Ground-state phase diagram of the Ising model on the rock-salt lattice

The infinite rock-salt lattice consists of the integer points (x, y, z), of type A where x + y + z is even and B where it is odd, with metric R² = x² + y² + z². Each site has a spin σ = ±1, and H = Σ J σᵢσⱼ − Σ h σᵢ, counting each pair once, with couplings labelled by symmetry class.

class | R² | example | pairs per site
1 | 1 | (0,0,0) to (1,0,0), A–B | 3
2 | 2 | (0,0,0) to (1,1,0), A–A | 3

Bound the ground-state energy per site, E₀, for all real J₁, J₂, h_A and h_B.

With spatial averages M = ⟨σ⟩ and C = ⟨σᵢσⱼ⟩, the energy per site is E = −(1/2)h_A M_A − (1/2)h_B M_B + 3J₁C₁ + 3J₂C₂. An inequality that holds in every state of a small cluster can be averaged over all the cluster's symmetry images. That makes it a linear constraint on these moments in any configuration, periodic or not. Below, a, b, c, … are the values on a cluster's sites, in order, and brackets give the classes of their pairs. A star marks the image under reversal of all spins.

On the pair a (0,0,0), b (1,1,0) [types AA; in class 2], L₁ = ⟨(1−a)(1−b)⟩ = 1 − 2M_A + C₂ ≥ 0.
On (0,0,0), (1,0,0) [types AB; in class 1], L₂ = ⟨(1−a)(1−b)⟩ = 1 − M_A − M_B + C₁ ≥ 0.
On the sites of L₂, L₃ = ⟨(1−a)(1+b)⟩ = 1 − M_A + M_B − C₁ ≥ 0.
On the right triangle a (0,0,0), b (1,0,0), c (1,1,0) [types ABA; ab, bc in class 1; ac in 2], ⟨(a−b+c)²⟩ = 3 − 4C₁ + 2C₂ ≥ 1, as the sum is odd, so L₄ = 1 − 2C₁ + C₂ ≥ 0.
On the sites of L₄, (a+b+c)² ≥ 1 gives L₅ = 1 + 2C₁ + C₂ ≥ 0.
On the regular tetrahedron a (0,0,0), b (1,1,0), c (1,0,1), d (0,1,1) [types AAAA; all pairs in class 2], ⟨(a+b+c+d−1)²⟩ = 5 − 8M_A + 12C₂ ≥ 1, so L₆ = 1 − 2M_A + 3C₂ ≥ 0.
On the tetrahedron a (0,0,0), b (1,0,0), c (1,1,0), d (1,0,1) [types ABAA; ab, bc, bd in 1; ac, ad, cd in 2], ⟨(a+b+c+d−1)²⟩ = 5 − 6M_A − 2M_B + 6C₁ + 6C₂ ≥ 1, so L₇ = 2 − 3M_A − M_B + 3C₁ + 3C₂ ≥ 0.
On the sites of L₇, ⟨(a−b+c+d−1)²⟩ = 5 − 6M_A + 2M_B − 6C₁ + 6C₂ ≥ 1, so L₈ = 2 − 3M_A + M_B − 3C₁ + 3C₂ ≥ 0.
On a (0,0,0), b (1,0,0), c (0,1,0), d (1,1,0), e (0,0,1), f (1,0,1), g (0,1,1) [types ABBABAA], add these lines, whose means follow the arrows:
  −(d + f + g) − 2a → −5M_A
  −(b + c + e) → −3M_B
  ab + ac + ae + bd + bf + cd + cg + ef + eg → 9C₁
  ad + af + ag + df + dg + fg → 6C₂
Over 2⁷ states the least sum is −5, so L₉ = 5 − 5M_A − 3M_B + 9C₁ + 6C₂ ≥ 0.
On the sites of L₉, add:
  −(d + f + g) − 2a → −5M_A
  b + c + e → 3M_B
  −(ab + ac + ae + bd + bf + cd + cg + ef + eg) → −9C₁
  ad + af + ag + df + dg + fg → 6C₂
Over 2⁷ states the least sum is −5, so L₁₀ = 5 − 5M_A + 3M_B − 9C₁ + 6C₂ ≥ 0.

These and their starred images, with the obvious 1 − C₂ ≥ 0, enclose a polytope with 16 vertices, listed here up to reversal. As E is linear, its least value at a vertex bounds E₀ from below.

vertex | k with Lₖ = 0 | M_A | M_B | C₁ | C₂ | E
I | 1, 2, 3, 3*, 4, 8, 10 | 1 | 1 | 1 | 1 | (6J₁ + 6J₂ − h_A − h_B)/2
II | 1, 2, 2*, 3, 5, 7, 9 | 1 | −1 | −1 | 1 | (6J₂ + h_B − 6J₁ − h_A)/2
III | 2, 3*, 6, 6*, 7, 8*, 9, 10* | 0 | 1 | 0 | −1/3 | (−2J₂ − h_B)/2
IV | 4, 6, 6*, 8, 8*, 10, 10* | 0 | 0 | 1/3 | −1/3 | J₁ − J₂
V | 5, 6, 6*, 7, 7*, 9, 9* | 0 | 0 | −1/3 | −1/3 | −J₁ − J₂
VI | 1, 2, 3*, 4, 6, 8, 10* | 1/2 | 1 | 1/2 | 0 | (6J₁ − h_A − 2h_B)/4
VII | 1, 2, 6, 7 | 1/2 | 1/2 | 0 | 0 | (−h_A − h_B)/4
VIII | 1, 3, 6, 8 | 1/2 | −1/2 | 0 | 0 | (h_B − h_A)/4
IX | 1*, 2, 3*, 5, 6*, 7*, 9 | −1/2 | 1 | −1/2 | 0 | (h_A − 6J₁ − 2h_B)/4

Periodic structures realize these:
I: σ = +1 everywhere.
II: σ = +1 on type A and σ = −1 on type B.
III: σ = −1 only at (0,0,0), with periods (1,0,1), (1,0,−1), (0,2,0) (4-site cell).
IV: σ = −1 only where y ≡ 0 mod 2 (4-site cell).
V: σ = −1 only where x + z ≡ 0 mod 2 (4-site cell).
VI: σ = −1 only at (0,0,0), with periods (2,0,0), (0,2,0), (0,0,2) (8-site cell).
VII: σ = −1 only at (0,0,0), (1,1,1), with periods (2,0,0), (0,2,0), (0,0,2) (8-site cell).
VIII: σ = −1 only at (0,0,0), (1,0,0), (0,1,0), (0,0,1), with periods (2,0,0), (0,2,0), (0,0,2) (8-site cell).
IX: σ = −1 only at (0,0,0), (1,1,0), (1,0,1), with periods (2,0,0), (0,2,0), (0,0,2) (8-site cell).

As all 16 are realized, the bound is always exact. A realized vertex is a ground state wherever no adjacent vertex (in brackets) is lower, for example:
VII: 12J₂ + 3h_B ≥ 12J₁ + h_A (II), h_A ≥ 4J₂ + h_B (III), 6J₁ ≥ h_B (VI), h_B ≥ 2J₁ (IX*).
VIII: 12J₁ + 12J₂ ≥ h_A + 3h_B (I), h_A + h_B ≥ 4J₂ (III*), 2J₁ ≥ h_B (VI), h_B ≥ 6J₁ (IX*).
IX: 12J₂ + 4h_B ≥ 6J₁ + 3h_A (II), 12J₂ + h_A ≥ 6J₁ (II*), 6J₁ ≥ 4J₂ + h_A (III), 2J₁ + 2h_B ≥ 4J₂ + h_A (V), 2J₁ + h_B ≥ 0 (VII*), 6J₁ + h_B ≥ 0 (VIII*).

The last table starts from the box in which each moment has its own range, and admits the Lₖ by cluster size. It counts the region's vertices and those that a structure realizes. The searches whose results were kept took 0.3 s, with candidate clusters and inequalities already listed.

inequalities | vertices | realized | relative volume
none | 16 | 4 | 7.00
up to 2 sites | 8 | 4 | 1.46
up to 3 sites | 6 | 4 | 1.17
up to 4 sites | 20 | 16 | 1.01
up to 7 sites | 16 | 16 | 1.00